The one-dimensional soft-Coulomb model of [He–H–H–He]²⁺

Four electrons on a continuous line repel by w(r) = 1/√(r² + 2.25), in atomic units. Fixed nuclei of charges 2, 1, 1 and 2 at x = −3.25, −1.25, 1.75 and 3.25 attract each with v(x) = −2/√((x + 3.25)² + 2.25) − 1/√((x + 1.25)² + 2.25) − 1/√((x − 1.75)² + 2.25) − 2/√((x − 3.25)² + 2.25). E is the lowest singlet, and E′ the lowest triplet. Nuclear repulsion is not included.

Bounds, including those on v, orbital energies and Onsager's cost, are rounded outwards (lower ones down, upper ones up). Gaps and the percentage recovered come from the printed numbers.

Cutting the line at ±13 with Neumann conditions can only lower E, and v ≥ −0.484 outside. With one, two, three or four electrons out there, their repulsion dropped and the rest bounded as below, the energy is at least −5.428 − 0.484 = −5.912, −4.006 − 2 × 0.484 = −4.974, −2.165 − 3 × 0.484 = −3.617 or −4 × 0.484 = −1.936. So a lower bound for |x| < 13 holds on the whole line, up to −5.912.

At the nuclei, v(−3.25) = −4/3 − 1/√6.25 − 1/√27.25 − 2/√44.5 = −2.225, v(−1.25) = −2/√6.25 − 2/3 − 1/√11.25 − 2/√22.5 = −2.186, v(1.75) = −2/√27.25 − 1/√11.25 − 2/3 − 2/√4.5 = −2.291 and v(3.25) = −2/√44.5 − 1/√22.5 − 1/√4.5 − 4/3 = −2.315. Inside the cuts, orbitals 1 to 6 have energies of at least −2.165, −2.054, −1.764, −1.497, −1.220, −0.996. Dropping w gives E ≥ −2 × 2.165 − 2 × 2.054 = −8.438.

Onsager: w is positive definite, so the four electrons with countercharges 1.1, 0.8, 0.8 and 1.1 at −3.25, −1.25, 1.75 and 3.25 have energy ≥ 0, self-terms included. In place of their repulsion, v becomes −0.9/√((x + 3.25)² + 2.25) − 0.2/√((x + 1.25)² + 2.25) − 0.2/√((x − 1.75)² + 2.25) − 0.9/√((x − 3.25)² + 2.25), at a cost of ½(4 + 1.1² + 0.8² + 0.8² + 1.1²)w(0) + 0.88w(1.5) + 0.88w(2) + 0.64w(3) + 0.88w(4.5) + 0.88w(5) + 1.21w(6.5) ≤ 4.060. The new levels inside the cuts give E ≥ −2 × 0.743 − 2 × 0.675 − 4.060 = −6.896, recovering 81% of w's effect (about 1.90).

A preliminary trial state gives E ≤ −6.54. Bazley's inequality w ≥ P[P(w + c)⁻¹P]⁻¹P − c holds for any projection P and shift c > 0. If P keeps the orbital products with energy under the cutoff −6.54 + 6c, all others stay at or above −6.54, and a finite matrix gives the bound. Projected singly, the pairs in the orbitals (1,1,2,2), even or odd under exchange, would trade means for harmonic means:
pair | number | ⟨w⟩ | 1/⟨1/(w + 0.02)⟩ − 0.02
(1,1) even | 1 | 0.437 | 0.369
(1,2) odd | 3 | 0.340 − 0.097 ≈ 0.243 | 0.219
(1,2) even | 1 | 0.340 + 0.097 ≈ 0.437 | 0.360
(2,2) even | 1 | 0.403 | 0.308
First order is about −8.438 + 0.437 + 3 × 0.243 + 0.437 + 0.403 ≈ −6.432. The cutoff −6.42 keeps 90 singlets and gives −6.547. The best trial state's main configurations in the first eight orbitals have these uncertified weights.
orbitals | energy | in that matrix's lowest state | in the best trial state
(1,1,2,2) | −2 × 2.165 − 2 × 2.054 = −8.438 | 0.8210 | 0.8199
(1,2,2,3) | −2.165 − 2 × 2.054 − 1.764 = −8.037 | 0.0881 | 0.0866
(1,1,2,4) | −2 × 2.165 − 2.054 − 1.497 = −7.881 | 0.0481 | 0.0484
(1,1,2,3) | −2 × 2.165 − 2.054 − 1.764 = −8.148 | 0.0190 | 0.0188
(1,2,2,5) | −2.165 − 2 × 2.054 − 1.220 = −7.493 | 0.0074 | 0.0078
(1,1,2,6) | −2 × 2.165 − 2.054 − 0.996 = −7.380 | 0.0029 | 0.0032
(1,1,3,3) | −2 × 2.165 − 2 × 1.764 = −7.858 | 0.0026 | 0.0028
all others | – | 0.0109 | 0.0125

Rayleigh–Ritz with walls at ±13 gives upper bounds, and gaps are relative to w's effect, 1.90.
c | cutoff | Neumann states | lower | upper | gap | time
0.02 | −6.42 | 90 | −6.5462 | −6.5415 | 0.25% | 50 ms
0.15 | −5.64 | 287 | −6.5435 | −6.5421 | 0.074% | 0.10 s
0.3 | −4.74 | 844 | −6.54272 | −6.54232 | 0.021% | 0.46 s
With fewer states, Neumann cuts at ±5 give −6.674 inside but only −7.131 outside, and walls there give −6.402. Neumann cuts at ±7 give −6.546 inside and −6.420 outside, and walls there give −6.539. Altogether −6.54272 ≤ E ≤ −6.54232.

The same method encloses the other state.
state | bound without w (inside the cuts) | main orbitals and weight | lower | upper | minus E
lowest triplet | −8.148 | (1,1,2,3), 76% | −6.29040 | −6.28996 | [0.25192, 0.25276]

Moving the four nuclei gives:
spacings | nuclear repulsion | that plus E | E′ − E
1, 2, 0.5 | 5.1070 | [−2.59764, −2.59706] | [0.33331, 0.33529]
1.5, 2.5, 1 | 4.1549 | [−2.91886, −2.91841] | [0.29766, 0.29931]
2, 3, 1.5 | 3.445344 | [−3.09738, −3.09697] | [0.25192, 0.25276]
2.5, 3.5, 2 | 2.9142 | [−3.18399, −3.18324] | [0.19979, 0.20194]
3.5, 4.5, 3 | 2.1998 | [−3.20795, −3.20697] | [0.11831, 0.12109]
The total falls at each step outwards.